# A lower bound from separate bonds, with squares for the couplings between them: 6 electrons in 5 orbitals of cyanic acid

Cyanic acid (CHNO, SMILES OC#N). Bond lengths in Å: O–C 1.28; C–N 1.14. We keep 6 electrons in 5 atom-centred combinations of RHF/cc-pVDZ orbitals, and freeze the other 16. They are 1 = sp(O→C), 2 = sp(C→O), 3 = sp(N), 4 = p(C), 5 = p(N). Only the Coulomb integrals (pp|qq) and the larger exchange integrals (pq|pq) are kept, and the mean field of the others is included in h.

H = Σ h_pq E_pq + ½ Σ (pq|rs) (E_pq E_rs − δ_qr E_ps), where E_pq = a†_p↑ a_q↑ + a†_p↓ a_q↓. It is defined by these rounded integrals, in millihartree, with h_pq = h_qp and (pq|rs) = (qp|rs) = (rs|pq). Any others are zero.
h11 = −2728, h22 = −2602, h33 = −2827, h44 = −2388, h55 = −2668, h12 = −621, h13 = −47, h23 = 74, h45 = −221
(11|11) = 1121, (11|22) = 603, (11|33) = 210, (11|44) = 439, (11|55) = 253, (22|22) = 818, (22|33) = 285, (22|44) = 628, (22|55) = 335, (33|33) = 768, (33|44) = 327, (33|55) = 652, (44|44) = 640, (44|55) = 388, (55|55) = 728
(24|24) = 77, (35|35) = 91

Proved bounds are rounded outwards, the gaps between them come from the printed numbers, and a number after “at most” is rounded up. Means, estimates and other approximate numbers below are rounded one at a time, so a list of them can miss its exact total in the last digit, and one that shows as zero may just be small. The bounds and gains that are used to compare choices come from unrounded coefficients, so a proof with rounded ones can differ from them. Choices that are combined are tuned again together, so their gains do not simply add.

The aim is to bound the lowest energy E of 6 electrons from below, while solving nothing larger than two orbitals. Write E12 for E_pq with p = 1 and q = 2, n1 = E11, T12 = E12 + E21, d1 = n1 (n1 − 1)/2 for double occupation, and |X|² = X†X.

An exchange integral K = (pq|pq) contributes −½ K n_p n_q − 2K S_p·S_q + K P_pq to H, where S_p is the spin in orbital p and P_pq = (E_pq² + E_qp²)/2 moves a pair. Between fragments, count its first term as part of the Coulomb repulsion.

## Choosing the fragments

Keep together pairs of orbitals that form bonds in the Hartree–Fock state, and give each fragment the number of electrons that it has there, rounded:
A: orbitals 1 and 2, joined by h12 = −621, with two electrons
B: orbital 3, with two electrons
C: orbitals 4 and 5, joined by h45 = −221, with two electrons
Solving each bond in the mean field of the rest gives occupations near m = (1.2, 0.8, 2, 0.9, 1.1). The potential that these put on each orbital from the other fragments is (1093.4, 1469.05, 1441.45, 1652.4, 1784.6). Measure each fragment's excess of electrons Q, and each bond's dipole D, from them:
QA = n1 + n2 − 2, QB = n3 − 2, QC = n4 + n5 − 2
DA = (n1 − n2)/2 − 0.2, DC = (n4 − n5)/2 + 0.1

Then, with the mean field's double counting as the constant,
H = −4410.22 + HA + HB + HC + W − 47 T13 + 74 T23 − 154 S2·S4 + 77 P24 − 182 S3·S5 + 91 P35
HA = −1634.6 n1 − 1132.95 n2 + 1121 d1 + 818 d2 + 603 n1 n2 − 621 T12
HB = −1385.55 n3 + 768 d3
HC = −735.6 n4 − 883.4 n5 + 640 d4 + 728 d5 + 388 n4 n5 − 221 T45
W = 247.5 QA QB + 404.125 QA QC + 220.25 QA DC + 466.75 QB QC − 75 QB DA − 279.5 QB DC − 116.25 QC DA − 68.5 DA DC

## A trial state

Each bond's lowest singlet comes from a 3 × 3 matrix. With the electrons created in the order of their orbitals, up before down, the fragments' states are close to
φA = 50|20⟩ + 45|↑↓⟩ − 45|↓↑⟩ + 31|02⟩, with ⟨HA⟩ ≈ −3272.9 and ⟨DA²⟩ ≈ 0.42
φB = |2⟩, with ⟨HB⟩ ≈ −2003.1
φC = 31|20⟩ + 50|↑↓⟩ − 50|↓↑⟩ + 43|02⟩, with ⟨HC⟩ ≈ −1555.1 and ⟨DC²⟩ ≈ 0.35
From the unrounded means, their product Φ has an energy of about −11241.3. Mixing in a little of what the couplings do to it, in amounts that are tuned numerically with the whole of H, gives
ψ = (1 + 0.03 DA DC + 0.04 E13 − 0.08 E23) Φ
and summing exactly over its determinants shows that E ≤ −11256.1.

## A first bound

Each T lies between −2 and 2, so the hops between fragments contribute at least −242. Each P_pq − 2 S_p·S_q is at least −1, as its two parts act on different occupations, so the exchange contributes at least −168. W has only cross terms, and since 2xy ≥ −x² − y², it becomes a sum of squares once enough of each Q² and D² is added. What is added is subtracted from that fragment's Hamiltonian. The amounts are tuned numerically. A Q² costs nothing so long as the fragment still prefers its own number of electrons, but a D² costs its mean value, so the tuning keeps those small.

Completing squares exactly, with the last Q eliminated, confirms that
W + 547 QA² + 474 QB² + 154 QC² + 48 DA² + 129 DC² ≥ 0.
Subtract from each fragment's Hamiltonian all the terms that were added for it to complete squares, and also μQ, with μ = −47, which changes nothing as the Q add up to zero. Its lowest levels with each number of electrons, rounded down, are then these.

| fragment | 0 | 1 | 2 | 3 | 4 |
| --- | --- | --- | --- | --- | --- |
| A | −2284.0 | −2658.0 | −3293.1 | −3117.2 | −3280.1 |
| B | −1990.0 | −1906.6 | −2003.1 | none | none |
| C | −711.3 | −1273.4 | −1603.3 | −1330.7 | −841.3 |

Adding the lowest of each gives E ≥ −4410.22 − 242 − 168 − 3293.1 − 2003.1 − 1603.3 = −11719.72.

The lower bound is at most 463.7 below the upper bound. Evaluating each nonnegative part in ψ shows where that slack lies.

| part | slack |
| --- | --- |
| the bound on the hops | 212.2 |
| the bound on the exchange | 168.0 |
| the quadratic form | 75.5 |
| fragment A, above its lowest level | 2.9 |
| fragment B, above its lowest level | 1.4 |
| fragment C, above its lowest level | 3.5 |
| rounding of the total and of the rows above | 0.2 |

## What to improve

The couplings lower the energy from Φ to ψ by only about 14.8, as they act at second order, while this bound pays for them at first order. The cure is to use squares whose large part gives zero on Φ.

For the hops, it may help to use each bond's bonding and antibonding orbitals, which are nearly full and nearly empty unless the bond is stretched. Name them after the bond, with a star for antibonding. Before normalizing, simple ones are
A = (4, 3) and A* = (3, −4) on orbitals 1 and 2, with ⟨nA*⟩ ≈ 0.01 in φA
C = (1, 1) and C* = (1, −1) on orbitals 4 and 5, with ⟨nC*⟩ ≈ 0.05 in φC
Between the normalized orbitals, the hops are
6.8 T(A, 3) − 87.4 T(A*, 3)

With the best coefficients, better squares would gain this much (computed, not proved).

| better squares for | gain |
| --- | --- |
| the hops as they stand | 190.4 |
| the hops in terms of bonding and antibonding orbitals | 191.4 |
| the exchange | 148.0 |
| the dipoles | 65.1 |

Combined with the exchange and the dipoles, the two ways of treating the hops would gain about 425.6 and 434.7 in all, when tuned together. Treat the hops in terms of bonding and antibonding orbitals, the exchange and the dipoles.

Besides rounding, two things can make a proof fall short: its tuning leaves safety margins, and it doesn't split a coupling between two fragments if either unrounded part would be under a fifth of it.

## Squares for the hops that Pauli's principle blocks

A hop τ T between two nearly full orbitals p and q can hardly act. Summing over spin, |α a_p† − τ a_q†|²/α = τ T_pq + α (2 − n_p) + (τ²/α)(2 − n_q), in which both new terms nearly vanish on Φ. Between two nearly empty orbitals, use |α a_p + τ a_q|²/α in the same way. With α tuned, and rounding up,
6.8 T(A, 3) + 12(2 − nA) + 3.9(2 − n3) ≥ 0

## Squares for the charge transfer

Let [Q > 0] and [Q < 0] project on too many and too few electrons in the fragment of orbital p. Removing an electron from p either starts from Q > 0 or ends at Q < 0, so, summing over spin,
|α a_p [Q > 0] + τ a_q|²/α + |α′ a_p† [Q < 0] − τ a_q†|²/α′ = τ T_pq + α n_p [Q > 0] + (τ²/α) n_q + α′ (2 − n_p) [Q < 0] + (τ²/α′)(2 − n_q).
The terms with α and α′ act only on ionized fragments, whose levels have room to come down. A hop's coefficient can be split into a part τ for each of its ends, to use the room in both fragments. With tuned values, and rounding up,
−56.2 T(A*, 3) + 386 nA* [QA > 0] + 8.2 n3 + 383(2 − nA*) [QA < 0] + 8.3(2 − n3) ≥ 0
−31.2 T(A*, 3) + 211(2 − n3) [QB < 0] + 4.7(2 − nA*) ≥ 0

## Squares for the exchange

The spin S_p of one orbital in a bond turns the bond's singlet into its triplet. So does the anti-Hermitian spin current S_pq − S_qp, where S_pq = ½ a_p† σ a_q with σ the Pauli matrices. A combination Y of the two annihilates the singlet if, apart from its sign, the current's coefficient is the covalent amplitude divided by the sum of the ionic ones. Rounding that gives
Y2 = S2 + 0.56(S12 − S21)
Y5 = S5 + 0.68(S45 − S54)

The spin of a filled or empty orbital gives zero on Φ as it is, so there Y_p = S_p. For a spin S_r in another fragment, summing over components, |α Y_p + ½ τ S_r|²/α = τ S_p·S_r + α |Y_p|² + (τ²/4α) S_r², and α can grow until an excited level of p's fragment comes down to its ground state. With tuned values, and rounding up,
−154 S2·S4 + 410|Y2|² + 14.5 S4² ≥ 0
−182 S3·S5 + 124|Y5|² + 66.8 S3² ≥ 0

Removing a pair from orbital p, with b_p = a_p↓ a_p↑, either starts from Q > 0 in its fragment or ends at Q < −1. With brackets for the projectors on these, and e_p = 1 − n_p + d_p for an empty orbital, the squares |α b_p [Q > 0] + τ b_q|²/α + |α′ b_p† [Q < −1] + τ b_q†|²/α′ give, after rounding up,
56 P24 + 153 d2 [QA > 0] + 20.5 d4 + 1515 e2 [QA < −1] + 2.1 e4 ≥ 0
21 P24 + 95 d4 [QC > 0] + 4.7 d2 + 270 e4 [QC < −1] + 1.7 e2 ≥ 0
91 P35 + 338 e3 [QB < −1] + 24.5 e5 ≥ 0

## Squares for the dispersion

Give half of each product of two dipoles to each of its bonds. The terms of W with a dipole are then Σ D V, where the fields are
VA = −75 QB − 116.25 QC − 34.25 DC
VC = 220.25 QA − 279.5 QB − 34.25 DA
D doesn't vanish on a bond's state φ, but the anti-Hermitian current E_pq − E_qp excites φ in nearly the same way. So R = D + y (E_pq − E_qp) nearly annihilates it, when y minimizes the length of Rφ:
RA = DA − 0.43(E12 − E21), with ⟨|RA|²⟩ ≈ 0.001 in φA
RC = DC − 0.36(E45 − E54), with ⟨|RC|²⟩ ≈ 0.002 in φC
The current drops out of the cross term of the square w |R + V/2w|² = w |R|² + D V + V²/4w, because it commutes with V. That replaces D V by −V²/4w, a polarization energy, and subtracts w |R|² from the bond's Hamiltonian. So w can grow until that brings one of the bond's other levels down to φ. Tuning all the coefficients together gives w = 491 for A and w = 383 for C. What is left of W is its terms with two Q, which we call W′.

## The improved bound

Completing squares exactly, with the last Q eliminated, confirms that
W′ − VA²/1964 − VC²/1532 + 189 QA² + 261 QB² + 270 QC² + 5 DA² + 2 DC² ≥ 0.
Subtract from each fragment's Hamiltonian all the terms that were added for it to complete squares, and also μQ, with μ = −87, which changes nothing as the Q add up to zero. Its lowest levels with each number of electrons, rounded down, are then these.

| fragment | 0 | 1 | 2 | 3 | 4 |
| --- | --- | --- | --- | --- | --- |
| A | −3266.0 | −3166.2 | −3286.2 | −3281.7 | −2715.7 |
| B | −2002.4 | −2015.1 | −2019.5 | none | none |
| C | −1554.5 | −1492.8 | −1569.6 | −1563.2 | −1343.4 |

Adding the lowest of each gives E ≥ −4410.22 − 3286.2 − 2019.5 − 1569.6 = −11285.52.

The lower bound is at most 29.5 below the upper bound. Evaluating each nonnegative part in ψ shows where that slack lies.

| part | slack |
| --- | --- |
| the squares for T(A, 3) | 0.3 |
| the squares for T(A*, 3) | 4.7 |
| the squares for S2·S4 | 8.6 |
| the squares for P24 | 5.1 |
| the squares for S3·S5 | 0.8 |
| the squares for P35 | 3.0 |
| the square with RA | 0.4 |
| the square with RC | 3.1 |
| the quadratic form | 2.8 |
| fragment A, above its lowest level | 0.4 |
| fragment B, above its lowest level | 0.1 |
| fragment C, above its lowest level | 0.2 |

## Result

So, rounding outwards, −11285.6 ≤ E ≤ −11256.1 is proved for this Hamiltonian. The window is 29.5 millihartree wide. Diagonalizing in floating point gives E ≈ −11259.1, which isn't part of the proof.

# The same method for 6 electrons in 5 orbitals of cyanic acid with its O–C bond stretched to 1.45 Å

Cyanic acid (CHNO, SMILES OC#N), with its O–C bond stretched from 1.28 to 1.45 Å. Bond lengths in Å: C–N 1.14. We keep 6 electrons in 5 atom-centred combinations of RHF/cc-pVDZ orbitals, and freeze the other 16. They are 1 = sp(O→C), 2 = sp(C→O), 3 = sp(N), 4 = p(C), 5 = p(N). Only the Coulomb integrals (pp|qq) and the larger exchange integrals (pq|pq) are kept, and the mean field of the others is included in h.

H = Σ h_pq E_pq + ½ Σ (pq|rs) (E_pq E_rs − δ_qr E_ps), where E_pq = a†_p↑ a_q↑ + a†_p↓ a_q↓. It is defined by these rounded integrals, in millihartree, with h_pq = h_qp and (pq|rs) = (qp|rs) = (rs|pq). Any others are zero.
h11 = −2435, h22 = −2582, h33 = −2828, h44 = −2362, h55 = −2661, h12 = −437, h13 = −37, h23 = 69, h45 = −212
(11|11) = 1023, (11|22) = 534, (11|33) = 195, (11|44) = 386, (11|55) = 229, (22|22) = 808, (22|33) = 282, (22|44) = 618, (22|55) = 329, (33|33) = 771, (33|44) = 327, (33|55) = 658, (44|44) = 641, (44|55) = 388, (55|55) = 738
(24|24) = 75, (35|35) = 92

The aim is to bound the lowest energy E of 6 electrons from below, while solving nothing larger than two orbitals.

## Choosing the fragments

Keep together pairs of orbitals that form bonds in the Hartree–Fock state, and give each fragment the number of electrons that it has there, rounded:
A: orbitals 1 and 2, joined by h12 = −437, with two electrons
B: orbital 3, with two electrons
C: orbitals 4 and 5, joined by h45 = −212, with two electrons
Solving each bond in the mean field of the rest gives occupations near m = (1.1, 0.9, 2, 0.9, 1.1). The potential that these put on each orbital from the other fragments is (989.3, 1448.35, 1435.8, 1601.05, 1772). Measure each fragment's excess of electrons Q, and each bond's dipole D, from them:
QA = n1 + n2 − 2, QB = n3 − 2, QC = n4 + n5 − 2
DA = (n1 − n2)/2 − 0.1, DC = (n4 − n5)/2 + 0.1

Then, with the mean field's double counting as the constant,
H = −4326.745 + HA + HB + HC + W − 37 T13 + 69 T23 − 150 S2·S4 + 75 P24 − 184 S3·S5 + 92 P35
HA = −1445.7 n1 − 1133.65 n2 + 1023 d1 + 808 d2 + 534 n1 n2 − 437 T12
HB = −1392.2 n3 + 771 d3
HC = −760.95 n4 − 889 n5 + 641 d4 + 738 d5 + 388 n4 n5 − 212 T45
W = 238.5 QA QB + 381.125 QA QC + 204.25 QA DC + 469.5 QB QC − 87 QB DA − 285 QB DC − 147.25 QC DA − 94.5 DA DC

## A trial state

Each bond's lowest singlet comes from a 3 × 3 matrix. With the electrons created in the order of their orbitals, up before down, the fragments' states are close to
φA = 49|20⟩ + 50|↑↓⟩ − 50|↓↑⟩ + 33|02⟩, with ⟨HA⟩ ≈ −2764.3 and ⟨DA²⟩ ≈ 0.39
φB = |2⟩, with ⟨HB⟩ ≈ −2013.4
φC = 31|20⟩ + 50|↑↓⟩ − 50|↓↑⟩ + 40|02⟩, with ⟨HC⟩ ≈ −1564.7 and ⟨DC²⟩ ≈ 0.33
From the unrounded means, their product Φ has an energy of about −10669.2. Mixing in a little of what the couplings do to it, in amounts that are tuned numerically with the whole of H, gives
ψ = (1 + 0.05 DA DC + 0.04 E13 − 0.09 E23) Φ
and summing exactly over its determinants shows that E ≤ −10683.6.

## A first bound

Each T lies between −2 and 2, so the hops between fragments contribute at least −212. Each P_pq − 2 S_p·S_q is at least −1, as its two parts act on different occupations, so the exchange contributes at least −167.

Completing squares exactly, with the last Q eliminated, confirms that
W + 474 QA² + 422 QB² + 185 QC² + 68 DA² + 154 DC² ≥ 0.
Subtract from each fragment's Hamiltonian all the terms that were added for it to complete squares, and also μQ, with μ = −156, which changes nothing as the Q add up to zero. Its lowest levels with each number of electrons, rounded down, are then these.

| fragment | 0 | 1 | 2 | 3 | 4 |
| --- | --- | --- | --- | --- | --- |
| A | −2208.7 | −2399.2 | −2791.6 | −2660.2 | −2776.4 |
| B | −2000.0 | −1970.2 | −2013.4 | none | none |
| C | −1053.6 | −1423.6 | −1622.1 | −1290.5 | −798.5 |

Adding the lowest of each gives E ≥ −4326.745 − 212 − 167 − 2791.6 − 2013.4 − 1622.1 = −11132.845.

The lower bound is at most 449.3 below the upper bound.

| part | slack |
| --- | --- |
| the bound on the hops | 183.9 |
| the bound on the exchange | 167.0 |
| the quadratic form | 87.7 |
| fragment A, above its lowest level | 3.4 |
| fragment B, above its lowest level | 0.7 |
| fragment C, above its lowest level | 6.5 |
| rounding of the total and of the rows above | 0.1 |

## What to improve

The couplings lower the energy from Φ to ψ by only about 14.4, as they act at second order, while this bound pays for them at first order.

For the hops, it may help to use each bond's bonding and antibonding orbitals, which are nearly full and nearly empty unless the bond is stretched. Before normalizing, simple ones are
A = (4, 3) and A* = (3, −4) on orbitals 1 and 2, with ⟨nA*⟩ ≈ 0.03 in φA
C = (1, 1) and C* = (1, −1) on orbitals 4 and 5, with ⟨nC*⟩ ≈ 0.06 in φC
Between the normalized orbitals, the hops are
11.8 T(A, 3) − 77.4 T(A*, 3)

With the best coefficients, better squares would gain this much (computed, not proved).

| better squares for | gain |
| --- | --- |
| the hops as they stand | 160.0 |
| the hops in terms of bonding and antibonding orbitals | 158.8 |
| the exchange | 141.7 |
| the dipoles | 80.4 |

Combined with the exchange and the dipoles, the two ways of treating the hops would gain about 401.5 and 408.3 in all, when tuned together. Treat the hops in terms of bonding and antibonding orbitals, the exchange and the dipoles.

## Squares for the hops that Pauli's principle blocks

With α tuned, and rounding up,
11.8 T(A, 3) + 22(2 − nA) + 6.4(2 − n3) ≥ 0

## Squares for the charge transfer

With tuned values, and rounding up,
−44.6 T(A*, 3) + 229 nA* [QA > 0] + 8.7 n3 + 327(2 − nA*) [QA < 0] + 6.1(2 − n3) ≥ 0
−32.8 T(A*, 3) + 169(2 − n3) [QB < 0] + 6.4(2 − nA*) ≥ 0

## Squares for the exchange

The spin S_p of one orbital in a bond turns the bond's singlet into its triplet. So does the anti-Hermitian spin current S_pq − S_qp, where S_pq = ½ a_p† σ a_q with σ the Pauli matrices. A combination Y of the two annihilates the singlet if, apart from its sign, the current's coefficient is the covalent amplitude divided by the sum of the ionic ones. Rounding that gives
Y2 = S2 + 0.61(S12 − S21)
Y5 = S5 + 0.7(S45 − S54)

With tuned values, and rounding up,
−150 S2·S4 + 304|Y2|² + 18.6 S4² ≥ 0
−184 S3·S5 + 109|Y5|² + 77.7 S3² ≥ 0

Removing a pair from orbital p, with b_p = a_p↓ a_p↑, either starts from Q > 0 in its fragment or ends at Q < −1. With brackets for the projectors on these, and e_p = 1 − n_p + d_p for an empty orbital, the squares |α b_p [Q > 0] + τ b_q|²/α + |α′ b_p† [Q < −1] + τ b_q†|²/α′ give
40 P24 + 135 d2 [QA > 0] + 11.9 d4 + 1088 e2 [QA < −1] + 1.5 e4 ≥ 0
35 P24 + 112 d4 [QC > 0] + 11 d2 + 223 e4 [QC < −1] + 5.5 e2 ≥ 0
92 P35 + 331 e3 [QB < −1] + 25.6 e5 ≥ 0

## Squares for the dispersion

The terms of W with a dipole are then Σ D V, where the fields are
VA = −87 QB − 147.25 QC − 47.25 DC
VC = 204.25 QA − 285 QB − 47.25 DA
D doesn't vanish on a bond's state φ, but the anti-Hermitian current E_pq − E_qp excites φ in nearly the same way. So R = D + y (E_pq − E_qp) nearly annihilates it, when y minimizes the length of Rφ:
RA = DA − 0.4(E12 − E21), with ⟨|RA|²⟩ ≈ 0.004 in φA
RC = DC − 0.35(E45 − E54), with ⟨|RC|²⟩ ≈ 0.001 in φC
Tuning all the coefficients together gives w = 291 for A and w = 351 for C.

## The improved bound

Completing squares exactly, with the last Q eliminated, confirms that
W′ − VA²/1164 − VC²/1404 + 185 QA² + 274 QB² + 273 QC² + 10 DA² + 4 DC² ≥ 0.
Subtract from each fragment's Hamiltonian all the terms that were added for it to complete squares, and also μQ, with μ = −112, which changes nothing as the Q add up to zero. Its lowest levels with each number of electrons, rounded down, are then these.

| fragment | 0 | 1 | 2 | 3 | 4 |
| --- | --- | --- | --- | --- | --- |
| A | −2771.4 | −2782.3 | −2786.1 | −2781.8 | −2314.8 |
| B | −2014.0 | −2026.7 | −2030.8 | none | none |
| C | −1569.7 | −1506.4 | −1582.6 | −1575.8 | −1364.4 |

Adding the lowest of each gives E ≥ −4326.745 − 2786.1 − 2030.8 − 1582.6 = −10726.245.

The lower bound is at most 42.7 below the upper bound.

| part | slack |
| --- | --- |
| the squares for T(A, 3) | 1.0 |
| the squares for T(A*, 3) | 8.4 |
| the squares for S2·S4 | 10.5 |
| the squares for P24 | 5.9 |
| the squares for S3·S5 | 1.0 |
| the squares for P35 | 3.3 |
| the square with RA | 1.4 |
| the square with RC | 3.7 |
| the quadratic form | 4.7 |
| fragment A, above its lowest level | 0.8 |
| fragment B, above its lowest level | 0.1 |
| fragment C, above its lowest level | 1.9 |

## Result

So, rounding outwards, −10726.3 ≤ E ≤ −10683.6 is proved for this Hamiltonian. The window is 42.7 millihartree wide. Diagonalizing in floating point gives E ≈ −10687.5, which isn't part of the proof.

# The same method for 6 electrons in 5 orbitals of cyanic acid with its O–C bond stretched to 2.05 Å

Cyanic acid (CHNO, SMILES OC#N), with its O–C bond stretched from 1.28 to 2.05 Å. Bond lengths in Å: C–N 1.14. We keep 6 electrons in 5 atom-centred combinations of RHF/cc-pVDZ orbitals, and freeze the other 16. They are 1 = p(O→C), 2 = sp(C→O), 3 = sp(N), 4 = pz(C), 5 = pz(N). Only the Coulomb integrals (pp|qq) and the larger exchange integrals (pq|pq) are kept, and the mean field of the others is included in h.

H = Σ h_pq E_pq + ½ Σ (pq|rs) (E_pq E_rs − δ_qr E_ps), where E_pq = a†_p↑ a_q↑ + a†_p↓ a_q↓. It is defined by these rounded integrals, in millihartree, with h_pq = h_qp and (pq|rs) = (qp|rs) = (rs|pq). Any others are zero.
h11 = −1791, h22 = −2427, h33 = −2810, h44 = −2266, h55 = −2631, h12 = −141, h13 = −26, h23 = 58, h45 = −201
(11|11) = 818, (11|22) = 353, (11|33) = 157, (11|44) = 268, (11|55) = 175, (22|22) = 714, (22|33) = 273, (22|44) = 577, (22|55) = 319, (33|33) = 776, (33|44) = 324, (33|55) = 665, (44|44) = 636, (44|55) = 387, (55|55) = 751
(24|24) = 72, (35|35) = 93

The aim is to bound the lowest energy E of 6 electrons from below, while solving nothing larger than two orbitals.

## Choosing the fragments

Keep together pairs of orbitals that form bonds in the Hartree–Fock state, and give each fragment the number of electrons that it has there, rounded:
A: orbitals 1 and 2, joined by h12 = −141, with two electrons
B: orbital 3, with two electrons
C: orbitals 4 and 5, joined by h45 = −201, with two electrons
Solving each bond in the mean field of the rest gives occupations near m = (1, 1, 2, 1, 1). The potential that these put on each orbital from the other fragments is (757, 1406, 1372.5, 1457, 1731). Measure each fragment's excess of electrons Q, and each bond's dipole D, from them:
QA = n1 + n2 − 2, QB = n3 − 2, QC = n4 + n5 − 2
DA = (n1 − n2)/2, DC = (n4 − n5)/2

Then, with the mean field's double counting as the constant,
H = −4048 + HA + HB + HC + W − 26 T13 + 58 T23 − 144 S2·S4 + 72 P24 − 186 S3·S5 + 93 P35
HA = −1034 n1 − 1021 n2 + 818 d1 + 714 d2 + 353 n1 n2 − 141 T12
HB = −1437.5 n3 + 776 d3
HC = −809 n4 − 900 n5 + 636 d4 + 751 d5 + 387 n4 n5 − 201 T45
W = 215 QA QB + 325.75 QA QC + 157.5 QA DC + 471.25 QB QC − 116 QB DA − 294.5 QB DC − 208.5 QC DA − 129 DA DC

## A trial state

Each bond's lowest singlet comes from a 3 × 3 matrix. With the electrons created in the order of their orbitals, up before down, the fragments' states are close to
φA = 23|20⟩ + 50|↑↓⟩ − 50|↓↑⟩ + 28|02⟩, with ⟨HA⟩ ≈ −1845.5 and ⟨DA²⟩ ≈ 0.21
φB = |2⟩, with ⟨HB⟩ ≈ −2099.0
φC = 32|20⟩ + 50|↑↓⟩ − 50|↓↑⟩ + 37|02⟩, with ⟨HC⟩ ≈ −1599.5 and ⟨DC²⟩ ≈ 0.32
From the unrounded means, their product Φ has an energy of about −9592.3. Mixing in a little of what the couplings do to it, in amounts that are tuned numerically with the whole of H, gives
ψ = (1 + 0.09 DA DC + 0.04 E13 − 0.12 E23) Φ
and summing exactly over its determinants shows that E ≤ −9605.7.

## A first bound

Each T lies between −2 and 2, so the hops between fragments contribute at least −168. Each P_pq − 2 S_p·S_q is at least −1, as its two parts act on different occupations, so the exchange contributes at least −165.

Completing squares exactly, with the last Q eliminated, confirms that
W + 311 QA² + 385 QB² + 276 QC² + 128 DA² + 177 DC² ≥ 0.
Subtract from each fragment's Hamiltonian all the terms that were added for it to complete squares, and also μQ, with μ = −272, which changes nothing as the Q add up to zero. Its lowest levels with each number of electrons, rounded down, are then these.

| fragment | 0 | 1 | 2 | 3 | 4 |
| --- | --- | --- | --- | --- | --- |
| A | −1788.0 | −1783.7 | −1876.4 | −1829.7 | −1866.0 |
| B | −2084.0 | −2094.5 | −2099.0 | none | none |
| C | −1648.0 | −1652.9 | −1665.5 | −1345.7 | −1043.0 |

Adding the lowest of each gives E ≥ −4048 − 168 − 165 − 1876.4 − 2099 − 1665.5 = −10021.9.

The lower bound is at most 416.2 below the upper bound.

| part | slack |
| --- | --- |
| the bound on the hops | 144.3 |
| the bound on the exchange | 165.0 |
| the quadratic form | 92.4 |
| fragment A, above its lowest level | 5.5 |
| fragment B, above its lowest level | 0.1 |
| fragment C, above its lowest level | 8.9 |

## What to improve

The couplings lower the energy from Φ to ψ by only about 13.4, as they act at second order, while this bound pays for them at first order.

For the hops, it may help to use each bond's bonding and antibonding orbitals, which are nearly full and nearly empty unless the bond is stretched. Before normalizing, simple ones are
A = (1, 1) and A* = (1, −1) on orbitals 1 and 2, with ⟨nA*⟩ ≈ 0.19 in φA
C = (1, 1) and C* = (1, −1) on orbitals 4 and 5, with ⟨nC*⟩ ≈ 0.07 in φC
Between the normalized orbitals, the hops are
(32/√2) T(A, 3) − (84/√2) T(A*, 3)

With the best coefficients, better squares would gain this much (computed, not proved).

| better squares for | gain |
| --- | --- |
| the hops as they stand | 109.7 |
| the hops in terms of bonding and antibonding orbitals | 104.2 |
| the exchange | 118.6 |
| the dipoles | 89.9 |

Combined with the exchange and the dipoles, the two ways of treating the hops would gain about 349.8 and 343.5 in all, when tuned together. Treat the hops as they stand, the exchange and the dipoles.

## Squares for the charge transfer

With tuned values, and rounding up,
−26 T13 + 61(2 − n3) [QB < 0] + 11.1(2 − n1) ≥ 0
58 T23 + 121(2 − n3) [QB < 0] + 27.9(2 − n2) ≥ 0

## Squares for the exchange

The spin S_p of one orbital in a bond turns the bond's singlet into its triplet. So does the anti-Hermitian spin current S_pq − S_qp, where S_pq = ½ a_p† σ a_q with σ the Pauli matrices. A combination Y of the two annihilates the singlet if, apart from its sign, the current's coefficient is the covalent amplitude divided by the sum of the ionic ones. Rounding that gives
Y2 = S2 + 0.98(S12 − S21)
Y4 = S4 − 0.72(S45 − S54)
Y5 = S5 + 0.72(S45 − S54)

With tuned values, and rounding up,
−106 S2·S4 + 88.1|Y2|² + 31.9 S4² ≥ 0
−38 S2·S4 + 41|Y4|² + 8.9 S2² ≥ 0
−186 S3·S5 + 86.6|Y5|² + 99.9 S3² ≥ 0

Removing a pair from orbital p, with b_p = a_p↓ a_p↑, either starts from Q > 0 in its fragment or ends at Q < −1. With brackets for the projectors on these, and e_p = 1 − n_p + d_p for an empty orbital, the squares |α b_p [Q > 0] + τ b_q|²/α + |α′ b_p† [Q < −1] + τ b_q†|²/α′ give
32 P24 + 43.9 d2 [QA > 0] + 23.4 d4 + 949 e2 [QA < −1] + 1.1 e4 ≥ 0
40 P24 + 80.3 d4 [QC > 0] + 20 d2 + 165 e4 [QC < −1] + 9.7 e2 ≥ 0
93 P35 + 373 e3 [QB < −1] + 23.2 e5 ≥ 0

## Squares for the dispersion

The terms of W with a dipole are then Σ D V, where the fields are
VA = −116 QB − 208.5 QC − 64.5 DC
VC = 157.5 QA − 294.5 QB − 64.5 DA
D doesn't vanish on a bond's state φ, but the anti-Hermitian current E_pq − E_qp excites φ in nearly the same way. So R = D + y (E_pq − E_qp) nearly annihilates it, when y minimizes the length of Rφ:
RA = DA − 0.25(E12 − E21), with ⟨|RA|²⟩ ≈ 0.003 in φA
RC = DC − 0.34(E45 − E54), with ⟨|RC|²⟩ ≈ 0.003 in φC
Tuning all the coefficients together gives w = 218 for A and w = 349 for C.

## The improved bound

Completing squares exactly, with the last Q eliminated, confirms that
W′ − VA²/872 − VC²/1396 + 148 QA² + 273 QB² + 292 QC² + 18 DA² + 11 DC² ≥ 0.
Subtract from each fragment's Hamiltonian all the terms that were added for it to complete squares, and also μQ, with μ = −127, which changes nothing as the Q add up to zero. Its lowest levels with each number of electrons, rounded down, are then these.

| fragment | 0 | 1 | 2 | 3 | 4 |
| --- | --- | --- | --- | --- | --- |
| A | −1882.7 | −1565.7 | −1898.4 | −1894.7 | −1567.9 |
| B | −2083.0 | −2094.5 | −2099.0 | none | none |
| C | −1611.3 | −1567.3 | −1628.2 | −1623.0 | −1500.7 |

Adding the lowest of each gives E ≥ −4048 − 1898.4 − 2099 − 1628.2 = −9673.6.

The lower bound is at most 67.9 below the upper bound.

| part | slack |
| --- | --- |
| the squares for T13 | 5.8 |
| the squares for T23 | 12.4 |
| the squares for S2·S4 | 21.9 |
| the squares for P24 | 7.7 |
| the squares for S3·S5 | 1.7 |
| the squares for P35 | 3.2 |
| the square with RA | 1.7 |
| the square with RC | 4.0 |
| the quadratic form | 6.0 |
| fragment A, above its lowest level | 2.0 |
| fragment B, above its lowest level | 0.1 |
| fragment C, above its lowest level | 1.4 |

## Result

So −9673.6 ≤ E ≤ −9605.7 is proved for this Hamiltonian. The window is 67.9 millihartree wide. Diagonalizing in floating point gives E ≈ −9613.5, which isn't part of the proof.